Raising a lower bound with dressed operators: 5 electrons in 5 orbitals of V(NH₂)Cl₃

V(NH₂)Cl₃, tetrahedral at the metal. Bond lengths in Å: V–N 1.91. We keep 5 electrons in 5 localized ROHF/def2-SVP orbitals of the doublet, and freeze the other 78. Filled in the mean field: 1 = σ(V–N), 2 = π(V–N). Half filled: 3 = d(V). Empty: 4 = π*(V–N), 5 = σ*(V–N).

Let a_p and b_p remove an up and a down electron from orbital p, and E_pq = a_p†a_q + b_p†b_q. Then H = Σ h_pq E_pq + ½ Σ (pq|rs) (E_pq E_rs − δ_qr E_ps) is defined by these rounded integrals, with h_pq = h_qp and (pq|rs) = (qp|rs) = (rs|pq). Any others are set to zero. That can drop small repulsion integrals, apart from their mean field, which we add to h. With that and the rounding, this H is only a model of the active space. Energies are in millihartree.
h11 = −2862, h22 = −2312, h33 = −2051, h44 = −1949, h55 = −1966, h13 = −4, h15 = 128, h24 = 86, h35 = 15
(11|11) = 697, (11|22) = 538, (11|33) = 377, (11|44) = 388, (11|55) = 411, (22|22) = 536, (22|33) = 313, (22|44) = 347, (22|55) = 339, (33|33) = 778, (33|44) = 599, (33|55) = 606, (44|44) = 545, (44|55) = 528, (55|55) = 572
(12|12) = 66, (13|13) = 5, (14|14) = 10, (15|15) = 74, (23|23) = 4, (24|24) = 80, (25|25) = 8, (34|34) = 19, (35|35) = 24, (45|45) = 15
(11|13) = 2, (11|15) = −96, (11|24) = −63, (11|35) = −6, (22|13) = 2, (22|15) = −75, (22|24) = −89, (22|35) = −2, (33|13) = −2, (33|15) = 105, (33|24) = 117, (44|15) = 63, (44|24) = 78, (44|35) = 9, (55|13) = −2, (55|15) = 71, (55|24) = 78
(12|14) = −15, (12|25) = −17, (12|45) = 9, (13|15) = −2, (13|35) = 8, (14|25) = 7, (15|24) = 63, (23|34) = 7, (23|45) = −2, (24|35) = 4, (34|45) = −5

E₀ is the lowest energy of this finite-basis H for 5 electrons with total spin 1/2. ⟨H⟩ is linear in the moments γ_pq = ⟨E_pq⟩ and Γ(pq|rs) = ⟨E_pq E_rs⟩ − δ_qr γ_ps, the spin-free one- and two-electron reduced density matrices (RDMs). As H is real, we can take the state to be real, with γ_pq = γ_qp and Γ(pq|rs) = Γ(rs|pq) = Γ(qp|sr). Minimizing ⟨H⟩ over all values of the moments that meet a chosen set of necessary conditions is a semidefinite program, and gives a lower bound (the variational 2-RDM method, or bootstrap).

Our operators are the excitations E_pq, the triplet excitations M_pq = √6 b_p†a_q, the singlet pairs S_pq = b_q a_p + b_p a_q, the triplet pairs T_pq = √6 a_q a_p, the hole pairs S† and T†, and c_p = √2 a_p and c†. The square roots only clear fractions. Averaging a state over all directions of its spin leaves γ and Γ unchanged, so we always do so, for trial states too. Then γ and Γ determine the averages of our operators' products. Normal ordering gives
⟨E_pq†E_rs⟩ = δ_pr γ_qs + Γ(qp|rs)
⟨S_pq†S_rs⟩ = Γ(pr|qs) + Γ(ps|qr)
For holes, add 2δ_pq w_rs + 2δ_rs w_pq − δ_ps w_rq − δ_rq w_ps to each Γ(pq|rs), where w = δ − γ.

The N-representability conditions that we impose are:
- Sum rules, two for the number of electrons and one for the total spin: Σ γ_pp = 5, Σ_r Γ(pq|rr) = 4γ_pq and Σ Γ(pq|qp) = −4.
- Box bounds: 0 ≤ γ_pp ≤ 2, 0 ≤ Γ(pp|qq) ≤ 4, and any other γ is within ±1 and Γ within ±2.
- ⟨A†A⟩ ≥ 0 for each single operator A above.
- The square O†O has ⟨O†O⟩ ≥ 0 for every real combination O of the operators in a chosen basis, so that their moment matrix ⟨A†B⟩ is positive semidefinite. It has a block for each type of operator, and the constant 1 counts as type E. Complete blocks give the P (S, T), Q (S†, T†) and G (E, M) conditions.

This H is small enough to diagonalize, so we do that first. To make a trial state, we take the main kets of the exact lowest state, and optimize and round their amplitudes. This trial state, which we don't normalize, gives an upper bound. In its kets, pq creates the singlet pair a_p†b_q† + a_q†b_p†, pp creates a_p†b_p†, and a lone p creates a_p†.
ψ = 200|11 22 3⟩ + 30|11 24 3⟩ − 28|11 44 3⟩ + 14|11 34 2⟩ − 13|15 24 3⟩ − 10|22 55 3⟩ − 6|11 22 5⟩ + 6|15 44 3⟩ − 5|11 24 5⟩ − 4|13 22 5⟩ + 3|11 44 5⟩ + 3|24 55 3⟩ − 2|15 34 2⟩ + |12 45 3⟩
Its energy is U ≈ −7806.964, and its correlation energy, counted from its first ket, is 32. The orbitals hold 1.98, 1.91, 1.00, 0.09 and 0.02 electrons. By the gap we mean U minus the lower bound, and by a gain or loss a rise or fall of the lower bound. We also solve with complete blocks beforehand, and use that bound and E₀ to judge our progress and decide when to stop.

We start with these operators in the basis:
Complete blocks: M, S, T, T†
The bound is then −8084.9.

The solver's cost grows with the size of the moment matrix, so here we add dressed operators: fixed combinations of up to 4 terms, each of which takes only one row. To find candidates, we take the matrix that each block would have if it were complete, as 1 − θ times its value at the minimizer plus θ times its value in ψ. We search it for small submatrices with a negative eigenvalue, and round the lowest eigenvectors of the most promising. There are three ways to use each: imposing only its own square, adding it to the basis as one operator, so that it can mix with the others in its block, and adding each of its terms separately. Each way includes the one before. At each step we try each candidate as one operator, and keep the one that gains most. Afterwards we compare the three ways for the winner and a random sample of the others. Choices are made before rounding, and ties or very near ties are broken arbitrarily. Gains, losses and computed bounds follow from the rounded gaps, so a very small gain or loss shows as zero. Moments, matrix entries, weights and other diagnostics are each rounded from unrounded values, so they can disagree in the last digits, or show as zero when small. Numbers are computed in floating point unless they are called proved. Proved bounds are rounded outwards, and the windows between them come from the printed numbers, as do percentages. By the minimizer we mean the optimal moments, taken near their analytic centre if they aren't unique.

The dual solution is a certificate: it writes ⟨H⟩ as the bound plus nonnegative terms, such as weighted squares. A term's slack is its value in ψ, so the slacks add up to the gap and show where the bound, or ψ, falls short. In a tight certificate, an operator's square can therefore have a large weight only if the operator nearly annihilates ψ. A certificate's split into squares isn't unique, so squares that we quote in different places can come from different splits. If a square averages to −v at the minimizer, forcing it up to zero should raise the bound by about kv²/2, where k is its stiffness. A new operator often gains more than that, since it allows other squares too. One extra solve gives the stiffness of every square: 1/k = gᵀ(∇²Φ)⁻¹g, where g is the gradient of that average with respect to the independent moments, and Φ = −μ Σ log det is the interior-point solver's barrier, summed over the blocks and scalar inequalities, at the central path's point with μ = gap/200.

Step 1. The gap is 277.9. We try 8 candidates, and show 4.
Slack in each block or other part of the certificate, leaving out any that rounds to zero: single operators 7, M 73, S 152, T 22, T† 24.
The minimizer has Γ(15|22) = 0.77 (0.00 in ψ; coefficient −150 in ⟨H⟩, counting every term with this moment) and Γ(22|22) = 0.58 (1.86 in ψ). For A = E15, B = E22, C = E33 and D = E51,
⟨A†A⟩ = γ55 + Γ(15|51) = 0.31
⟨A†B⟩ = Γ(15|22) = 0.77, ⟨B†B⟩ = γ22 + Γ(22|22) = 1.86
⟨A†C⟩ = Γ(15|33) = −0.38, ⟨B†C⟩ = Γ(22|33) = 1.62, ⟨C†C⟩ = γ33 + Γ(33|33) = 1.08
⟨A†D⟩ = Γ(15|15) = −0.47, ⟨B†D⟩ = Γ(15|22) = 0.77, ⟨C†D⟩ = Γ(15|33) = −0.38, ⟨D†D⟩ = γ11 + Γ(15|51) = 1.46
So O = A − B + C + 0.6D has ⟨O†O⟩ = −3.7, against 1.5 in ψ.
θ | O | ⟨O†O⟩ | in ψ | k | kv²/2 | gain from its square | as one operator | as separate terms
0 | E15 − E22 + E33 + 0.6 E51 | −3.7 | 1.5 | 12 | 82 | 42.7 | 42.7 | 50.1
0.7 | E15 + E33 − 0.6 E22 + 0.3 E42 | −2.2 | 0.13 | 43 | 104 | 63.1 | 63.1 | 85.3
0.7 | S22† − 0.6 S24† + 0.1 S44† | −0.87 | 0.004 | 340 | 129 | 73.8 | 73.8 | 77.0
0 | S11† − 0.9 S15† | −0.89 | 0.022 | 170 | 67 | 46.8 | 46.8 | 47.2
We keep S22† − 0.6 S24† + 0.1 S44†. To see why S22† and S44† go together, note that S22†|11 44 3⟩ = S44†|11 22 3⟩. These kets have amplitudes −28 and 200 in ψ, so they cancel in S22† + 0.14 S44†. Its square averages to 0.0080 in ψ, against 0.080 for S22† alone.

Step 2. The gap is 204.1. We try 9 candidates, and show 5.
Terms with most slack, taking at most one from each block: the square of S25 − 0.9 S12 + 0.69 S14 − 0.45 S45 + … with weight 48 has 62; the square of T12† + 0.42 T25† − 0.37 T14† − 0.15 T45† + … with weight 162 has 20.
The off-diagonal moments that lower the minimizer's energy most, relative to ψ, are Γ(24|33) = −0.31 (0.17 in ψ; coefficient 234 in ⟨H⟩), Γ(15|33) = −0.48 (−0.02 in ψ; coefficient 210 in ⟨H⟩) and Γ(15|22) = 0.62 (0.00 in ψ; coefficient −150 in ⟨H⟩).
The minimizer has Γ(15|33) = −0.48 (−0.02 in ψ; coefficient 210 in ⟨H⟩) and Γ(11|15) = 0.36 (−0.02 in ψ; coefficient −192 in ⟨H⟩). For A = E33, B = E15 and C = E11,
⟨A†A⟩ = γ33 + Γ(33|33) = 1.04
⟨A†B⟩ = Γ(15|33) = −0.48, ⟨B†B⟩ = γ55 + Γ(15|51) = 0.32
⟨A†C⟩ = Γ(11|33) = 1.94, ⟨B†C⟩ = γ15 + Γ(11|15) = 0.42, ⟨C†C⟩ = γ11 + Γ(11|11) = 2.93
So O = A + 0.8B − 0.6C has ⟨O†O⟩ = −1.2, against 0.08 in ψ.
θ | O | ⟨O†O⟩ | in ψ | k | kv²/2 | gain from its square | as one operator | as separate terms
0 | E15 + E33 − 0.8 E22 + 0.6 E51 | −2.8 | 0.93 | 13 | 51 | 40.0 | 40.0 | 43.2
0 | E33 + 0.8 E15 − 0.6 E11 | −1.2 | 0.08 | 63 | 45 | 30.9 | 30.9 | 33.7
0 | E33 + 0.9 E15 − 0.7 E11 + 0.5 E42 | −2.3 | 0.42 | 48 | 127 | 71.3 | 71.3 | 96.6
0 | S11† − 0.9 S15† | −1.0 | 0.02 | 190 | 95 | 57.7 | 74.0 | 74.8
0 | S11† − 0.9 S15† + 0.4 S22† | −1.3 | 0.03 | 97 | 82 | 50.0 | 62.3 | 76.3
We keep S11† − 0.9 S15†. Since S15† puts an electron into the nearly full σ(V–N), it nearly annihilates ψ, and its square averages to only 0.033 there.

Step 3. The gap is 130.1. We try 9 candidates, and show 4.
Terms with most slack: the square of S25 + 0.71 S14 − 0.68 S12 − 0.31 S45 + … with weight 71 has 53; the square of T12† + 0.38 T25† − 0.34 T14† − 0.14 T45† + … with weight 182 has 18; the square of M15 + 0.47 M22 + 0.26 M24 − 0.23 M51 + … with weight 48 has 12.
The minimizer has Γ(11|22) = 2.59 (3.80 in ψ) and Γ(15|22) = 0.44 (0.00 in ψ; coefficient −150 in ⟨H⟩). For A = S12† and B = S25†,
⟨A†A⟩ = 2 − γ11 − γ22 + Γ(11|22) + Γ(12|21) = 0
⟨A†B⟩ = −γ15 + Γ(12|25) + Γ(15|22) = 0.41, ⟨B†B⟩ = 2 − γ22 − γ55 + Γ(22|55) + Γ(25|52) = 0.49
So O = A − 0.6B has ⟨O†O⟩ = −0.32, against 0.008 in ψ.
θ | O | ⟨O†O⟩ | in ψ | k | kv²/2 | gain from its square | as one operator | as separate terms
0 | E15 + 0.9 E33 − 0.7 E22 + 0.5 E51 | −2.2 | 0.64 | 18 | 44 | 33.2 | 33.2 | 36.5
0 | E15 + 0.9 E33 − 0.6 E22 | −1.4 | 0.10 | 38 | 37 | 28.3 | 28.3 | 28.6
0 | S12† − 0.6 S25† | −0.32 | 0.008 | 300 | 15 | 17.9 | 17.9 | 30.7
0.7 | S12† − 0.5 S14† − 0.5 S25† | −0.52 | 0.013 | 550 | 74 | 57.4 | 57.4 | 59.5
We keep S12† − 0.5 S14† − 0.5 S25†. Since S14† puts an electron into the nearly full σ(V–N), it nearly annihilates ψ, and its square averages to only 0.012 there.

Step 4. The gap is 72.7. We try 8 candidates, and show 6.
The minimizer has Γ(15|22) = 0.35 (0.00 in ψ; coefficient −150 in ⟨H⟩) and Γ(15|33) = −0.20 (−0.02 in ψ; coefficient 210 in ⟨H⟩). For A = E15, B = E33, C = E22 and D = E51,
⟨A†A⟩ = γ55 + Γ(15|51) = 0.10
⟨A†B⟩ = Γ(15|33) = −0.20, ⟨B†B⟩ = γ33 + Γ(33|33) = 1.02
⟨A†C⟩ = Γ(15|22) = 0.35, ⟨B†C⟩ = Γ(22|33) = 1.72, ⟨C†C⟩ = γ22 + Γ(22|22) = 3.00
⟨A†D⟩ = Γ(15|15) = −0.44, ⟨B†D⟩ = Γ(15|33) = −0.20, ⟨C†D⟩ = Γ(15|22) = 0.35, ⟨D†D⟩ = γ11 + Γ(15|51) = 1.78
So O = A + 0.9B − 0.6C + 0.4D has ⟨O†O⟩ = −1.0, against 0.33 in ψ.
θ | O | ⟨O†O⟩ | in ψ | k | kv²/2 | gain from its square | as one operator | as separate terms
0.7 | E15 + E33 − 0.5 E22 | −0.60 | 0.024 | 27 | 4.9 | 5.4 | 5.4 | 7.3
0 | E15 + 0.9 E33 − 0.6 E22 + 0.4 E51 | −1.0 | 0.33 | 15 | 7.5 | 9.3 | 9.3 | 10.8
0.7 | E15 + 0.8 E33 − 0.4 E22 + 0.2 E42 | −0.66 | 0.033 | 47 | 10 | 14.5 | 14.5 | 23.5
0 | S11† + 0.2 S55† | −0.21 | 0.10 | 310 | 6.8 | 4.5 | 7.3 | 9.0
0.7 | S33† − 0.6 S13† − 0.2 S35† | −0.23 | 0.015 | 20 | 0.5 | 0.7 | 0.8 | 1.4
0.7 | S11† + 0.1 S55† | −0.14 | 0.015 | 530 | 5.2 | 2.7 | 3.3 | 9.0
We keep E15 + 0.8 E33 − 0.4 E22 + 0.2 E42. Note that E15|15 24 3⟩ = 2 E42|11 22 3⟩ and E15|12 45 3⟩ = −E42|11 22 3⟩. In ψ, |15 24 3⟩, |12 45 3⟩ and |11 22 3⟩ have amplitudes −13, 1 and 200, so they cancel in E15 + 0.14 E42. Its square averages to 0.016 in ψ, against 0.039 for E15 alone.

Step 5. The gap is 58.2. We try 8 candidates, and show 5.
Terms with most slack: the square of M15 + 0.27 M44 − 0.23 M51 − 0.23 M22 + … with weight 49 has 14; the square of T12† − 0.39 T14† + 0.22 T25† − 0.12 T45† + … with weight 166 has 8; the square of S24 − 0.36 S22 − 0.35 S44 − 0.2 S15 + … with weight 32 has 6.
The minimizer has Γ(15|24) = −0.70 (−0.22 in ψ; coefficient 126 in ⟨H⟩), Γ(15|15) = −0.43 (−0.09 in ψ; coefficient 74 in ⟨H⟩), γ11 = 1.87, γ22 = 1.70, γ55 = 0.16, Γ(15|42) = −0.02, Γ(15|51) = −0.03 and Γ(24|42) = 0.11. For O = E15 + 0.4 E42 + 0.2 E51,
⟨O†O⟩ = [γ55 + Γ(15|51)] + 0.16[γ22 + Γ(24|42)] + 0.04[γ11 + Γ(15|51)] + 0.8Γ(15|24) + 0.4Γ(15|15) + 0.16Γ(15|42) = 0.13 + 0.29 + 0.07 − 0.56 − 0.17 + 0.00 = −0.24, against 0.23 in ψ.
θ | O | ⟨O†O⟩ | in ψ | k | kv²/2 | gain from its square | as one operator | as separate terms
0 | E15 + 0.7 E24 + 0.4 E42 + 0.4 E51 | −0.65 | 0.30 | 33 | 7.0 | 8.9 | 18.0 | 20.4
0 | E15 + 0.4 E42 + 0.2 E51 | −0.24 | 0.23 | 210 | 6.0 | 6.9 | 11.0 | 12.4
0.7 | E15 + 0.5 E24 + 0.3 E42 + 0.2 E51 | −0.41 | 0.092 | 76 | 6.4 | 8.2 | 13.4 | 20.4
0.7 | S11† + 0.1 S55† | −0.14 | 0.015 | 1000 | 10 | 5.4 | 5.9 | 9.7
0 | S12† + 0.2 S45† | −0.072 | 0.038 | 1600 | 4.1 | 4.1 | 5.7 | 5.8
We keep E15 + 0.7 E24 + 0.4 E42 + 0.4 E51.

Step 6. The gap is 40.2. We try 11 candidates, and show 4.
Terms with most slack: the square of E15 + 0.5 E33 + 0.27 E42 + 0.26 E24 + … with weight 106 has 7; the square of M15 − 0.39 M22 − 0.23 M55 + 0.2 M24 + … with weight 45 has 7; the square of T25 − 0.59 T34 − 0.26 T45 + 0.23 T12 + … with weight 10 has 4.1.
The minimizer has Γ(11|11) = 1.67 (1.96 in ψ) and Γ(15|15) = −0.32 (−0.09 in ψ; coefficient 74 in ⟨H⟩). For A = S11†, B = S33†, C = S22† and D = S55†,
⟨A†A⟩ = 4 − 4γ11 + 2Γ(11|11) = 0
⟨A†B⟩ = 2Γ(13|13) = −0.07, ⟨B†B⟩ = 4 − 4γ33 + 2Γ(33|33) = 0
⟨A†C⟩ = 2Γ(12|12) = −0.04, ⟨B†C⟩ = 2Γ(23|23) = −0.11, ⟨C†C⟩ = 4 − 4γ22 + 2Γ(22|22) = 0.12
⟨A†D⟩ = 2Γ(15|15) = −0.64, ⟨B†D⟩ = 2Γ(35|35) = 0.01, ⟨C†D⟩ = 2Γ(25|25) = −0.03, ⟨D†D⟩ = 4 − 4γ55 + 2Γ(55|55) = 3.44
So O = A + 0.6B + 0.4C + 0.2D has ⟨O†O⟩ = −0.27, against 0.11 in ψ.
θ | O | ⟨O†O⟩ | in ψ | k | kv²/2 | gain from its square | as one operator | as separate terms
0 | E24 + 0.4 E44 + 0.4 E51 − 0.3 E22 | −0.30 | 0.34 | 110 | 5.0 | 4.3 | 20.3 | 21.2
0 | S11† + 0.2 S55† | −0.12 | 0.10 | 410 | 3.0 | 2.6 | 4.5 | 5.7
0 | S11† + 0.6 S33† + 0.4 S22† + 0.2 S55† | −0.27 | 0.11 | 17 | 0.6 | 0.7 | 1.2 | 7.1
0 | S11† + 0.5 S33† + 0.2 S55† | −0.19 | 0.10 | 31 | 0.6 | 0.6 | 1.3 | 5.9
We keep E24 + 0.4 E44 + 0.4 E51 − 0.3 E22.

Step 7. The gap is 19.91. We try 7 candidates, and show 5.
Terms with most slack: the square of E15 + 0.65 E33 + 0.5 E24 − 0.43 E22 + … with weight 102 has 5; the square of M15 − 0.48 M22 + 0.32 M24 − 0.23 M55 + … with weight 41 has 3.0.
Off the diagonal, the energy is lowered most by Γ(15|24) = −0.35 (−0.22 in ψ; coefficient 126 in ⟨H⟩), Γ(22|24) = 0.27 (0.21 in ψ; coefficient −178 in ⟨H⟩) and Γ(11|24) = 0.44 (0.36 in ψ; coefficient −126 in ⟨H⟩).
The minimizer has Γ(11|22) = 3.62 (3.80 in ψ). For A = S12† and B = S45†,
⟨A†A⟩ = 2 − γ11 − γ22 + Γ(11|22) + Γ(12|21) = 0
⟨A†B⟩ = Γ(14|25) + Γ(15|24) = −0.24, ⟨B†B⟩ = 2 − γ44 − γ55 + Γ(44|55) + Γ(45|54) = 1.83
So O = A + 0.1B has ⟨O†O⟩ = −0.030, against 0.0057 in ψ.
θ | O | ⟨O†O⟩ | in ψ | k | kv²/2 | gain from its square | as one operator | as separate terms
0 | E54 − 0.9 E14 + 0.6 E12 − 0.4 E34 | −0.13 | 0.023 | 81 | 0.68 | 1.24 | 1.24 | 1.48
0 | E14 − 0.6 E54 | −0.056 | 0.0095 | 260 | 0.41 | 0.78 | 0.78 | 0.79
0.7 | E14 − 0.7 E54 − 0.6 E12 | −0.088 | 0.0038 | 200 | 0.77 | 1.24 | 1.24 | 1.28
0 | S12† − 0.5 S14† + 0.1 S45† | −0.050 | 0.0034 | 1500 | 1.9 | 2.77 | 3.29 | 3.46
0 | S12† + 0.1 S45† | −0.030 | 0.0057 | 3900 | 1.8 | 1.52 | 2.80 | 2.80
We keep S12† − 0.5 S14† + 0.1 S45†. Note that S12†|15 24 3⟩ = S45†|11 22 3⟩ and S12†|12 45 3⟩ = −2 S45†|11 22 3⟩. In ψ, |15 24 3⟩, |12 45 3⟩ and |11 22 3⟩ have amplitudes −13, 1 and 200, so they cancel in S12† + 0.075 S45†. Its square averages to 0.0035 in ψ, against 0.011 for S12† alone.

Step 8. The gap is 16.62. We try 11 candidates, and show 6.
The minimizer has Γ(11|11) = 1.935 (1.960 in ψ) and γ15 = −0.046 (−0.022 in ψ; coefficient 256 in ⟨H⟩). For A = S11† and B = S15†,
⟨A†A⟩ = 4 − 4γ11 + 2Γ(11|11) = 0
⟨A†B⟩ = −2γ15 + 2Γ(11|15) = 0.0123, ⟨B†B⟩ = 2 − γ11 − γ55 + Γ(11|55) + Γ(15|51) = 0.027
So O = A − 0.4B has ⟨O†O⟩ = −0.0055, against 0.0092 in ψ.
θ | O | ⟨O†O⟩ | in ψ | k | kv²/2 | gain from its square | as one operator | as separate terms
0 | E13 + 0.8 E24 + 0.2 E53 − 0.1 E22 | −0.055 | 0.093 | 78 | 0.12 | 0.09 | 1.44 | 2.80
0 | S11† + 0.1 S55† | −0.020 | 0.015 | 1300 | 0.26 | 0.36 | 2.38 | 2.43
0 | S11† − 0.4 S15† | −0.0055 | 0.0092 | 12000 | 0.18 | 0.37 | 0.44 | 0.44
0 | S11† + 0.4 S33† + 0.1 S55† | −0.042 | 0.017 | 45 | 0.04 | 0.06 | 0.49 | 2.58
0.7 | S11† + 0.4 S33† − 0.3 S15† + 0.06 S55† | −0.052 | 0.0021 | 45 | 0.06 | 0.08 | 0.29 | 2.58
0 | S24† − 0.9 S22† | −0.014 | 0.011 | 1800 | 0.18 | 0.30 | 0.42 | 0.43
We keep S11† + 0.1 S55†. Note that S11†|22 55 3⟩ = S55†|11 22 3⟩. These kets have amplitudes −10 and 200 in ψ, so they cancel in S11† + 0.05 S55†. Its square averages to 0.0034 in ψ, against 0.011 for S11† alone.

Step 9. The gap is 14.24. We try 8 candidates, and show 4.
Slack by part: single operators 0.3, E 5.2, M 3.8, S 1.8, S† 0.8, T 1.8, T† 0.5.
Terms with most slack: the square of E15 + 0.67 E33 + 0.49 E24 − 0.45 E22 + … with weight 104 has 5.2; the square of M15 − 0.59 M22 + 0.57 M24 + 0.55 M44 + … with weight 13 has 1.8.
Off the diagonal, the energy is lowered most by Γ(11|24) = 0.44 (0.36 in ψ; coefficient −126 in ⟨H⟩), Γ(15|24) = −0.29 (−0.22 in ψ; coefficient 126 in ⟨H⟩), Γ(22|24) = 0.25 (0.21 in ψ; coefficient −178 in ⟨H⟩) and Γ(15|42) = 0.023 (0.050 in ψ; coefficient 126 in ⟨H⟩).
The minimizer has Γ(22|24) = 0.25 (0.21 in ψ; coefficient −178 in ⟨H⟩) and γ22 = 1.923 (1.912 in ψ). For A = S22† and B = S24†,
⟨A†A⟩ = 4 − 4γ22 + 2Γ(22|22) = 0.067
⟨A†B⟩ = −2γ24 + 2Γ(22|24) = 0.0724, ⟨B†B⟩ = 2 − γ22 − γ44 + Γ(22|44) + Γ(24|42) = 0.064
So O = A − B has ⟨O†O⟩ = −0.014, against 0.011 in ψ.
θ | O | ⟨O†O⟩ | in ψ | k | kv²/2 | gain from its square | as one operator | as separate terms
0 | E24 + 0.2 E53 − 0.1 E22 + 0.1 E51 | −0.040 | 0.083 | 340 | 0.27 | 0.30 | 2.41 | 4.50
0 | E15 + 0.15 E42 | −0.014 | 0.017 | 1400 | 0.14 | 0.24 | 1.44 | 1.51
0.7 | S11† + 0.6 S33† + 0.04 S55† | −0.080 | 0.0066 | 19 | 0.06 | 0.06 | 0.14 | 0.20
0 | S22† − S24† | −0.014 | 0.011 | 1700 | 0.17 | 0.20 | 0.38 | 0.39
We keep E24 + 0.2 E53 − 0.1 E22 + 0.1 E51. Note that E24|11 24 3⟩ = E22|11 22 3⟩ and E24|11 34 2⟩ = −0.5 E22|11 22 3⟩. In ψ, |11 24 3⟩, |11 34 2⟩ and |11 22 3⟩ have amplitudes 30, 14 and 200, so they cancel in E24 − 0.12 E22. Its square averages to 0.083 in ψ, against 0.12 for E24 alone.

Step 10. The gap is 11.83. We try 10 candidates, and show 5.
The minimizer has Γ(15|51) = −0.02 (0.01 in ψ; coefficient 74 in ⟨H⟩) and Γ(15|24) = −0.28 (−0.22 in ψ; coefficient 126 in ⟨H⟩). For A = E15, B = E44 and C = E42,
⟨A†A⟩ = γ55 + Γ(15|51) = 0.024
⟨A†B⟩ = Γ(15|44) = −0.058, ⟨B†B⟩ = γ44 + Γ(44|44) = 0.12
⟨A†C⟩ = Γ(15|24) = −0.28, ⟨B†C⟩ = γ24 + Γ(24|44) = 0.18, ⟨C†C⟩ = γ22 + Γ(24|42) = 1.95
So O = A + 0.3B + 0.1C has ⟨O†O⟩ = −0.026, against 0.0055 in ψ.
θ | O | ⟨O†O⟩ | in ψ | k | kv²/2 | gain from its square | as one operator | as separate terms
0.7 | E14 − 0.4 E54 | −0.021 | 0.0026 | 650 | 0.14 | 0.31 | 0.31 | 0.31
0 | E14 − 0.5 E54 | −0.023 | 0.0052 | 480 | 0.13 | 0.31 | 0.31 | 0.31
0 | E12 + 0.5 E54 | −0.022 | 0.0053 | 1800 | 0.44 | 0.71 | 0.71 | 0.76
0 | E15 + 0.3 E44 + 0.1 E42 | −0.026 | 0.0055 | 1200 | 0.41 | 0.60 | 1.60 | 1.90
0.7 | S11† + 0.8 S33† − 0.1 S35† | −0.12 | 0.016 | 9.2 | 0.07 | 0.06 | 0.18 | 0.25
We keep E15 + 0.3 E44 + 0.1 E42.

Step 11. The gap is 10.23. We try 10 candidates, and show 6.
Slack by part: single operators 0.2, E 2.4, M 3.1, S 2.4, S† 0.8, T 0.8, T† 0.5.
Terms with most slack: the square of E15 + 0.55 E33 + 0.49 E24 − 0.38 E22 + … with weight 129 has 2.2; the square of M24 + 0.87 M15 − 0.53 M22 − 0.22 M42 + … with weight 11 has 1.5.
Off the diagonal, the energy is lowered most by Γ(15|24) = −0.29 (−0.22 in ψ; coefficient 126 in ⟨H⟩), Γ(11|24) = 0.43 (0.36 in ψ; coefficient −126 in ⟨H⟩) and Γ(15|22) = 0.06 (0.00 in ψ; coefficient −150 in ⟨H⟩).
The minimizer has Γ(13|13) = −0.050 (0.00 in ψ; coefficient 5 in ⟨H⟩), Γ(11|11) = 1.920 (1.96 in ψ), γ11 = 1.958, γ33 = 0.992 and Γ(33|33) = 0.00. For O = S11† + 0.9 S33†,
⟨O†O⟩ = [4 − 4γ11 + 2Γ(11|11)] + 0.81[4 − 4γ33 + 2Γ(33|33)] + 3.6Γ(13|13) = 0.008 + 0.026 − 0.180 = −0.146, against 0.018 in ψ.
θ | O | ⟨O†O⟩ | in ψ | k | kv²/2 | gain from its square | as one operator | as separate terms
0 | E33 − 0.7 E44 + 0.7 E55 − 0.5 E22 | −0.062 | 0.014 | 140 | 0.27 | 0.34 | 1.09 | 4.48
0 | E12 + 0.7 E54 | −0.024 | 0.013 | 1100 | 0.32 | 0.41 | 0.41 | 0.44
0.7 | E25 + 0.2 E21 + 0.2 E23 − 0.03 E41 | −0.026 | 0.0010 | 890 | 0.30 | 0.36 | 0.36 | 0.38
0 | S33† + 0.8 S11† + 0.4 S22† − 0.3 S35† | −0.24 | 0.076 | 6.3 | 0.18 | 0.17 | 0.19 | 0.41
0 | S11† + 0.9 S33† | −0.15 | 0.018 | 7.2 | 0.08 | 0.06 | 0.15 | 0.21
0 | S12† − 0.4 S25† | −0.014 | 0.0033 | 4600 | 0.45 | 0.50 | 0.88 | 0.93
We keep E33 − 0.7 E44 + 0.7 E55 − 0.5 E22. The sum E22 + E44 counts the electrons in π(V–N) and π*(V–N) together, and that number fluctuates much less than its parts: its variance is 0 in ψ, against 0.12 for E22 alone.

Step 12. The gap is 9.14. We try 9 candidates, and show 5.
The minimizer has Γ(12|45) = −0.056 (−0.030 in ψ; coefficient 18 in ⟨H⟩), γ22 = 1.896 (1.912 in ψ), Γ(45|54) = −0.036 (−0.008 in ψ; coefficient 15 in ⟨H⟩), γ44 = 0.112 and Γ(12|21) = −1.879. For O = E12 + 0.6 E54,
⟨O†O⟩ = [γ22 + Γ(12|21)] + 0.36[γ44 + Γ(45|54)] + 1.2Γ(12|45) = 0.017 + 0.027 − 0.067 = −0.023, against 0.0081 in ψ.
θ | O | ⟨O†O⟩ | in ψ | k | kv²/2 | gain from its square | as one operator | as separate terms
0 | E12 + 0.6 E54 | −0.023 | 0.0081 | 1800 | 0.48 | 0.60 | 0.60 | 0.66
0 | S12† + 0.1 S45† | −0.012 | 0.0057 | 4000 | 0.29 | 0.33 | 0.84 | 0.84
0.7 | S11† + 0.8 S33† − 0.1 S35† | −0.17 | 0.016 | 8.9 | 0.13 | 0.12 | 0.19 | 0.40
0 | S11† + 0.9 S33† − 0.2 S35† | −0.20 | 0.033 | 6.8 | 0.14 | 0.13 | 0.20 | 0.40
0 | S11† + 0.8 S33† | −0.15 | 0.017 | 8.9 | 0.10 | 0.09 | 0.18 | 0.35
We keep S12† + 0.1 S45†.

Step 13. The gap is 8.30. We try 8 candidates, and show 5.
The minimizer has Γ(12|45) = −0.054 (−0.030 in ψ; coefficient 18 in ⟨H⟩), Γ(45|54) = −0.029 (−0.008 in ψ; coefficient 15 in ⟨H⟩), γ11 = 1.963, γ55 = 0.045 and Γ(12|21) = −1.882. For O = E45 + 0.6 E21,
⟨O†O⟩ = [γ55 + Γ(45|54)] + 0.36[γ11 + Γ(12|21)] + 1.2Γ(12|45) = 0.016 + 0.029 − 0.065 = −0.020, against 0.010 in ψ.
θ | O | ⟨O†O⟩ | in ψ | k | kv²/2 | gain from its square | as one operator | as separate terms
0 | E45 + 0.6 E21 | −0.020 | 0.010 | 780 | 0.16 | 0.19 | 0.19 | 0.19
0 | E24 + 0.2 E42 − 0.13 E11 + 0.1 E51 | −0.025 | 0.028 | 1600 | 0.50 | 0.57 | 1.78 | 4.49
0.7 | E12 + 0.8 E14 + 0.4 E54 − 0.1 E52 | −0.028 | 0.0023 | 860 | 0.34 | 0.37 | 0.37 | 0.88
0.7 | E14 − 0.2 E54 − 0.03 E52 | −0.011 | 0.0002 | 2600 | 0.16 | 0.19 | 0.19 | 0.22
0 | S11† + 0.8 S33† | −0.18 | 0.017 | 7.7 | 0.12 | 0.10 | 0.20 | 0.35
We keep E24 + 0.2 E42 − 0.13 E11 + 0.1 E51.

Step 14. The gap is 6.52. We try 8 candidates, and show 5.
Terms with most slack: the square of E24 + 0.96 E15 + 0.73 E33 − 0.47 E22 + … with weight 72 has 1.4; the square of M15 + 0.66 M24 − 0.35 M44 + 0.18 M11 + … with weight 20 has 0.7; the square of S34 − 0.29 S25 + 0.14 S14 + 0.1 S45 + … with weight 23 has 0.6.
Off the diagonal, the energy is lowered most by Γ(11|24) = 0.40 (0.36 in ψ; coefficient −126 in ⟨H⟩), Γ(15|24) = −0.249 (−0.219 in ψ; coefficient 126 in ⟨H⟩), Γ(22|24) = 0.222 (0.211 in ψ; coefficient −178 in ⟨H⟩) and Γ(15|44) = −0.062 (−0.048 in ψ; coefficient 126 in ⟨H⟩).
The minimizer has γ35 = −0.060 (−0.035 in ψ; coefficient 30 in ⟨H⟩) and Γ(23|34) = −0.28 (−0.20 in ψ; coefficient 14 in ⟨H⟩). For A = E23, B = E25, C = E21 and D = E43,
⟨A†A⟩ = γ33 + Γ(23|32) = 0.070
⟨A†B⟩ = γ35 + Γ(23|52) = −0.049, ⟨B†B⟩ = γ55 + Γ(25|52) = 0.016
⟨A†C⟩ = γ13 + Γ(12|23) = −0.014, ⟨B†C⟩ = γ15 + Γ(12|25) = −0.03, ⟨C†C⟩ = γ11 + Γ(12|21) = 0.08
⟨A†D⟩ = Γ(23|34) = −0.28, ⟨B†D⟩ = Γ(25|34) = 0.08, ⟨C†D⟩ = Γ(12|43) = 0.00, ⟨D†D⟩ = γ33 + Γ(34|43) = 0.93
So O = A + 0.7B + 0.3C + 0.2D has ⟨O†O⟩ = −0.057, against 0.031 in ψ.
θ | O | ⟨O†O⟩ | in ψ | k | kv²/2 | gain from its square | as one operator | as separate terms
0 | E23 + 0.7 E25 + 0.3 E21 + 0.2 E43 | −0.057 | 0.031 | 120 | 0.19 | 0.34 | 0.34 | 0.39
0 | E45 + 0.5 E21 | −0.026 | 0.0069 | 1100 | 0.37 | 0.49 | 0.49 | 0.49
0.7 | E45 + 0.6 E21 + 0.3 E25 + 0.04 E41 | −0.039 | 0.0029 | 800 | 0.61 | 0.68 | 0.68 | 0.73
0.7 | E45 + 0.5 E21 + 0.05 E41 | −0.031 | 0.0027 | 1100 | 0.53 | 0.65 | 0.65 | 0.70
0 | S33† + 0.9 S22† + 0.8 S11† + 0.1 S44† | −0.22 | 0.025 | 2.6 | 0.06 | 0.06 | 0.12 | 0.49
We keep E45 + 0.6 E21 + 0.3 E25 + 0.04 E41.

Step 15. The gap is 5.84. We try 10 candidates, and show 4.
θ | O | ⟨O†O⟩ | in ψ | k | kv²/2 | gain from its square | as one operator | as separate terms
0.7 | E14 − 0.3 E54 − 0.03 E52 | −0.016 | 0.0007 | 2200 | 0.28 | 0.32 | 0.32 | 0.34
0 | S33† + 0.9 S11† + 0.9 S22† + 0.1 S44† | −0.18 | 0.027 | 2.5 | 0.04 | 0.04 | 0.10 | 0.49
0.7 | S11† + 0.8 S33† − 0.1 S35† + 0.05 S55† | −0.11 | 0.007 | 7.4 | 0.04 | 0.05 | 0.10 | 0.29
0.7 | S11† + 0.7 S33† + 0.05 S55† | −0.083 | 0.0078 | 10 | 0.03 | 0.04 | 0.10 | 0.26
We keep E14 − 0.3 E54 − 0.03 E52.

Step 16. The gap is 5.52. We try 10 candidates, and show 5.
θ | O | ⟨O†O⟩ | in ψ | k | kv²/2 | gain from its square | as one operator | as separate terms
0.7 | E25 + 0.2 E21 + 0.2 E23 − 0.03 E41 | −0.014 | 0.0010 | 570 | 0.06 | 0.03 | 0.16 | 0.24
0.7 | E25 + 0.3 E21 + 0.2 E23 | −0.014 | 0.0024 | 520 | 0.05 | 0.02 | 0.12 | 0.20
0 | S11† + 0.8 S33† | −0.081 | 0.017 | 7.8 | 0.03 | 0.03 | 0.09 | 0.28
0.7 | S11† + 0.7 S33† + 0.05 S55† | −0.083 | 0.0078 | 10 | 0.03 | 0.04 | 0.10 | 0.28
0 | S33† + 0.9 S11† + 0.8 S22† + 0.1 S44† | −0.17 | 0.023 | 3.0 | 0.04 | 0.04 | 0.10 | 0.45
We keep E25 + 0.2 E21 + 0.2 E23 − 0.03 E41.

With 16 dressed operators, the bound is −7812.32 and the gap is 5.36. We stop here to keep the program small. The operators' squares alone would leave a gap of 46.6, and their separate terms (28 operators) would leave 3.03.
For comparison, a greedy search with up to 16 plain operators picks these, with the gap after each: S22† and S24† → 211.6; S11† and S15† → 140.6; S12†, S14† and S25† → 81.2; S44† → 70.0; S55† → 57.3; E15, E22, E33 and E42 → 33.1; E24 → 20.90; E51 → 14.33; E55 → 11.19.

Completing every block, which gives all of P, Q and G, would leave a gap of 2.229. Adding the T1 and T2 conditions as well, ⟨O†O + OO†⟩ ≥ 0 for every cubic O, would leave 0.489.

The sum-of-squares certificate for the conditions that we chose, rounded to rational numbers and verified in exact arithmetic, proves E₀ ≥ −7812.33. These are some of its main squares:
weight | operator | slack
152 | T12† − 0.28 T14† + 0.13 T25† − 0.05 T45† + … | 0.1
33 | M15 + 0.25 M24 − 0.22 M55 + 0.14 M11 + … | 0.5
20 | M14 − 0.34 M54 − 0.06 M21 + 0.05 M34 + … | 0.1
20 | M24 − 0.67 M44 − 0.14 M22 − 0.11 M35 + … | 0.4
15 | M45 − 0.42 M25 + 0.32 M21 − 0.2 M23 + … | 0.4
13 | T14† + 0.59 T25† − 0.06 T23† + 0.05 T45† + … | 0.2

With the trial state, we have proved −7812.33 ≤ E₀ ≤ −7806.96, a window of 5.37, or 17% of ψ's correlation energy. Our earlier diagonalization gave E₀ ≈ −7807.22, so the lower bound is off by 5.11 and the upper by 0.26.